Bose–Bose mixture on the tetragonal lattice at filling 1 + 1

Each site of the infinite tetragonal lattice (square layers directly above one another) holds any number of bosons a and b, with n = n_a + n_b. A site has 4 in-plane bonds and 2 interlayer bonds.
H = −Σ_in-plane K_ij − ½ Σ_interlayer K_ij + Σ u_i, with K_ij = a_i†a_j + b_i†b_j + h.c. and u = 3n_a(n_a − 1) + 3n_b(n_b − 1) + 12n_a n_b.
Bound e, the lowest energy per site at mean density ⟨n_a⟩ = 1 and ⟨n_b⟩ = 1.

Bounds and percentage ranges are rounded outwards (lower ends down, upper ends up). Gaps and other percentages come from the printed numbers.

Anderson's bound writes H as a sum of overlapping cluster Hamiltonians h, each at least its lowest level. A chemical potential handles the density: replacing u by v = u − 3.4n shifts e by −6.8. Each h conserves N = Σ n, so small N can be diagonalized (levels at or near the minimum are rounded down, to certified floors). For the tail of large N, h is bounded by a sum of one-site floors, since ±K_ij ≤ n_i + n_j, and minimizing over the composition gives u ≥ 3n² − 3n.
An in-plane bond has h = −K₁₂ + 0.2(v₁ + v₂). On |ab, ab⟩, |a², b²⟩, |ab², a⟩, |a²b, b⟩, |a²b², 0⟩ (symmetrized) it is [2.08, 0, −2, −2, 0; 0, −0.32, −√2, −√2, 0; −2, −√2, 3.28, 0, −√2; −2, −√2, 0, 3.28, −√2; 0, 0, −√2, −√2, 9.28]. For N = 0…5 the lowest levels, with their (N_a, N_b), are 0, −1.68 (1, 0), −2.848 (2, 0), −3.44 (3, 0), −3.4537 (4, 0), −2.881 (5, 0). For whole n the floor is 0.6n² − 2.28n ≥ n − 4.44 on each end, so h ≥ N − 8.88, which is at least −2.88 from N = 6 on.
An interlayer bond has 1/2 times the h of an in-plane bond.
So e ≥ 6.8 + 2 × (−3.4537) − 1.7269 ≥ −1.835.

Trial states bound e from above. The best Gutzwiller product of one-site states that was found without phase separation has probabilities P(0), P(1), … ≈ 0.021, 0.248, 0.478, 0.219, 0.032, 0.002, <0.001, … with |⟨a⟩| = 0.85 and |⟨b⟩| = 0.85. From its unrounded amplitudes, on-site energy 9.359 and hopping −7.196 give e ≤ 2.163. Products of clusters of 2 sites, holding 1/4 of the in-plane bonds, give 1.996. Separating the species, each at density 2, in a cluster product, gives 1/2 × (−0.523) + 1/2 × (−0.523), or e ≤ −0.523.

In the table, a cluster's bonds first have equal weights within a class, each with its share of its ends. Then each u, n_a, n_b and bond gets its own weight. The chemical potential is optimized for every entry. Sectors up to the listed N are certified one by one, on symmetric states, which hold the lowest level by Perron–Frobenius. Gaps from the reweighted bounds to −0.523 are relative to T = 8.91, the size of the hopping energy in the phase-separated state.
clusters | sites | N ≤ | states in the largest sector | e ≥ (equal) | e ≥ (reweighted) | gap | seconds
bonds | 2, 2 | 18 | 50 | −1.835 | −1.835 | 15% | 1
pairs of adjacent bonds of one class | 3, 3 | 10 | 225 | −1.360 | −1.332 | 9.1% | 1
4-rings | 4, 4 | 12 | 1776 | −1.152 | −1.149 | 7.0% | 3

For the 4-rings, leaving the weights of n, of u or of the bonds unoptimized gives −1.149, −1.151 or −1.152. With all weights free, also making equivalent sites agree on every P(n) up to n = 5 adds nothing visible. Thus −1.149 ≤ e ≤ −0.523, and the Gutzwiller bound is too high by 30% to 38% of T.

With the hopping scaled by s, using reweighted pairs of adjacent bonds of one class:
s | e ≥ | Gutzwiller e ≤
1/4 | 5.082 | 5.995
1/2 | 3.141 | 5.227
3/4 | 0.954 | 3.850
5/4 | −3.674 | 0.279
3/2 | −6.051 | −1.738
2 | −10.871 | −6.027
As e is concave in s, the true hopping energy at s = 1 is at least (−10.871 + 0.523)/1 = −10.348 and at most (−0.523 − 5.082)/0.75 < −7.473.